Sums of squares for a spin-½ chain with XZ and YY terms

Each site n ∈ ℤ has a spin ½, with Pauli matrices Xₙ, Yₙ, Zₙ, and

H = Σₙ [−XₙZₙ₊₁ − 0.5 YₙYₙ₊₁].

Bound the ground-state energy per site, e, by writing H as a constant plus squares.

Bounds are rounded outwards (lower ones down, upper ones up), but values after ≈ are rounded to the nearest. Gaps come from the printed numbers, unless stated otherwise.

Term by term, e ≥ −1.5. Anticommuting terms do better: (−X₁Z₂ − 0.5Y₂Y₃)² = 1.25, so e ≥ −√1.25 ≥ −1.119.

A square A†A has a nonnegative mean, and a Pauli string's lies in [−1, 1]. Write ≃ for equality once summed over translates.
A = 8 − 5X₁Z₂ − Z₁X₂ − 2X₂Z₃ − 4Y₂Y₃ has A†A = 110 − 80X₁Z₂ + 10Y₁Y₂ − 16Z₁X₂ − 32X₂Z₃ − 64Y₂Y₃ + 16Z₂X₃ + 4Z₁Z₃ ≃ 110 − 112X₁Z₂ − 54Y₁Y₂ + 4Z₁Z₃.
The summand of H is then ≃ (1/112) A†A − 55/56 − (1/56) Y₁Y₂ − (1/28) Z₁Z₃, so e ≥ −55/56 − 1/56 − 1/28 = −29/28 ≈ −1.0357.

A better choice:
B = 5 − 3X₁Z₂ − 2X₂Z₃ − 2Y₂Y₃ has B†B = 42 − 30X₁Z₂ − 20X₂Z₃ − 20Y₂Y₃ + 8Z₂X₃ ≃ 42 − 50X₁Z₂ − 20Y₁Y₂ + 8Z₁X₂.
C = 5 − 2X₁Z₂ − 2Z₁X₂ − 3Y₂Y₃ has C†C = 42 − 20X₁Z₂ + 8Y₁Y₂ − 20Z₁X₂ − 30Y₂Y₃ ≃ 42 − 20X₁Z₂ − 22Y₁Y₂ − 20Z₁X₂.
The summand of H is then ≃ (1/58) B†B + (1/145) C†C − 147/145 − (1/290) Y₁Y₂, so e ≥ −147/145 − 1/290 = −59/58 ≈ −1.0172.

Matrix-product states of bond dimension χ give e ≤ −0.857 (χ = 2), −0.884 (χ = 4), −0.887 (χ = 8) and −0.888 (χ = 16 to 32). From its unrounded means, the best has ⟨B†B⟩ = 5.2 and ⟨C†C⟩ = 5.5. With their weights these contribute 0.090 + 0.038 = 0.128 to its excess of about 0.129 over −59/58, and the leftover strings the rest. The best product state found has −0.500, which puts the correlation energy at about 0.388. Gaps to −0.888 below are fractions of that.

A semidefinite program finds the best squares built from all strings, of limited length, in a window of sites, with leftover terms of H bounded by their size:

most factors | most sites spanned | window | strings | e ≥ | gap | time
1 | 1 | 4 | 13 | −1.5 | 158% | 0.01 s
1 | 1 | 12 | 37 | −1.5 | 158% | 0.02 s
2 | 2 | 4 | 40 | −1.00001 | 29% | 0.02 s
2 | 2 | 10 | 112 | −0.918 | 7.7% | 0.07 s
2 | 3 | 6 | 100 | −0.938 | 13% | 0.06 s
3 | 3 | 4 | 112 | −1.00001 | 29% | 0.05 s
3 | 3 | 6 | 208 | −0.935 | 12% | 0.2 s
2 | 3 | 10 | 184 | −0.914 | 6.7% | 0.3 s
3 | 3 | 8 | 304 | −0.914 | 6.7% | 0.8 s
3 | 3 | 12 | 496 | −0.903 | 3.9% | 6 s
3 | 4 | 6 | 397 | −0.935 | 12% | 0.6 s
4 | 4 | 6 | 640 | −0.935 | 12% | 3 s

So −0.903 ≤ e ≤ −0.888. The lower bound comes from the row (3, 3, 12), by a separate certificate that is not printed. The row (2, 3, 10) falls from −0.914 to −0.934 when the squares may not use Zₙ anywhere, −0.934 without Xₙ, −0.917 without YₙZₙ₊₁, −0.917 without XₙYₙ₊₁, −0.915 without ZₙYₙ₊₁ and −0.915 without YₙXₙ₊₁. Dropping Yₙ or XₙXₙ₊₁ alone widens its unrounded gap by under 1%. Other strings, which it uses no more than these, were not tested.

uncertified mean | best row's optimum | trial state
XₙZₙ₊₁ | 0.604 | 0.592
YₙYₙ₊₁ | 0.596 | 0.592
ZₙXₙ₊₁ | 0.595 | 0.582